A dodecomino in the magnetic field B = 2

· ■ ■ ■ ■ ■ ·
■ ■ ■ ■ ■ ■ ■

These unit squares have the origin at the picture's lower left corner. Bound the lowest eigenvalue λ₁ of the continuum (−i∇ − A)², with curl A = B and hard walls.

Bounds, including that on |A|, are rounded outwards (lower ones down, upper ones up). Percentages come from the printed bounds.

The flux is 2×12/2π = 3.82 quanta. Take A = B(−0.9y + 0.9, 0.1x − 0.4).

hull corner | A/B | squared
(0, 0) | (0.9, −0.4) | 0.97
(7, 0) | (0.9, 0.3) | 0.9
(7, 1) | (0, 0.3) | 0.09
(6, 2) | (−0.9, 0.2) | 0.85
(1, 2) | (−0.9, −0.3) | 0.9
(0, 1) | (0, −0.4) | 0.16

So |A| ≤ 0.985B, and by the triangle inequality no √λₙ moves faster than 0.985 per unit of B. If the bound so carried for level n exceeds Ritz value n − 1, Lehmann–Goerisch restores tight lower bounds below n. Each step thus spends at least one level. At B = 0, where Lehmann–Goerisch starts the chain from Liu's bound on a higher level, 2.8349 ≤ λ₁ ≤ 2.8350. Each row carries one bound to the next field, checks it against the Ritz value below it, and encloses λ₁ there.

at the old B | new B | carried bound | Ritz | λ₁
λ₂₂ ≥ 31.28 | 0.26 | (√31.28 − 0.2561)² ≥ 28.48 | λ₂₁ ≤ 28.18 | 2.842 to 2.843
λ₂₁ ≥ 27.94 | 0.3 | (√27.94 − 0.0394)² ≥ 27.52 | λ₂₀ ≤ 27.24 | 2.845 to 2.846
λ₂₀ ≥ 27.10 | 0.36 | (√27.10 − 0.0591)² ≥ 26.48 | λ₁₉ ≤ 26.13 | 2.849 to 2.850
λ₁₈ ≥ 25.51 | 0.5 | (√25.51 − 0.1379)² ≥ 24.13 | λ₁₇ ≤ 23.84 | 2.862 to 2.863
λ₁₆ ≥ 23.29 | 0.54 | (√23.29 − 0.0394)² ≥ 22.91 | λ₁₅ ≤ 22.68 | 2.867 to 2.868
λ₁₅ ≥ 22.52 | 0.7 | (√22.52 − 0.1576)² ≥ 21.04 | λ₁₄ ≤ 20.80 | 2.889 to 2.890
λ₁₄ ≥ 20.70 | 0.76 | (√20.70 − 0.0591)² ≥ 20.16 | λ₁₃ ≤ 20.02 | 2.899 to 2.900
λ₁₃ ≥ 20.00 | 1.06 | (√20.00 − 0.2955)² ≥ 17.44 | λ₁₂ ≤ 17.38 | 2.959 to 2.960
λ₁₂ ≥ 17.34 | 1.18 | (√17.34 − 0.1182)² ≥ 16.36 | λ₁₁ ≤ 16.17 | 2.989 to 2.990
λ₁₁ ≥ 16.14 | 1.3 | (√16.14 − 0.1182)² ≥ 15.20 | λ₁₀ ≤ 15.11 | 3.022 to 3.023
λ₁₀ ≥ 15.05 | 1.52 | (√15.05 − 0.2167)² ≥ 13.41 | λ₉ ≤ 13.29 | 3.089 to 3.090
λ₈ ≥ 12.90 | 1.68 | (√12.90 − 0.1576)² ≥ 11.79 | λ₇ ≤ 11.62 | 3.145 to 3.146
λ₇ ≥ 11.57 | 1.74 | (√11.57 − 0.0591)² ≥ 11.17 | λ₆ ≤ 11.13 | 3.167 to 3.168
λ₆ ≥ 11.11 | 1.92 | (√11.11 − 0.1773)² ≥ 9.959 | λ₅ ≤ 9.855 | 3.238 to 3.239
λ₅ ≥ 9.782 | 2 | (√9.782 − 0.0788)² ≥ 9.295 | λ₄ ≤ 7.581 | 3.27193 to 3.27198

After 15 steps with 1136 quintic functions (4.6 s), 3.27193 ≤ λ₁ ≤ 3.27198, a width of 0.011% of the magnetic shift, which is about 3.27198 − 2.8349 = 0.43708. Also 4.164 ≤ λ₂ ≤ 4.165 and 5.623 ≤ λ₃ ≤ 5.625. The Landau bound λ₁ ≥ B reaches 61% of λ₁, and the diamagnetic bound, which is the field-free 2.8349, reaches 87%. Uncertified, the field-free state has the position covariance C ≈ [0.885, 0; 0, 0.131], so its shift B² det C/tr C ≈ 0.456 in the best linear gauge is 1.04 times the true one.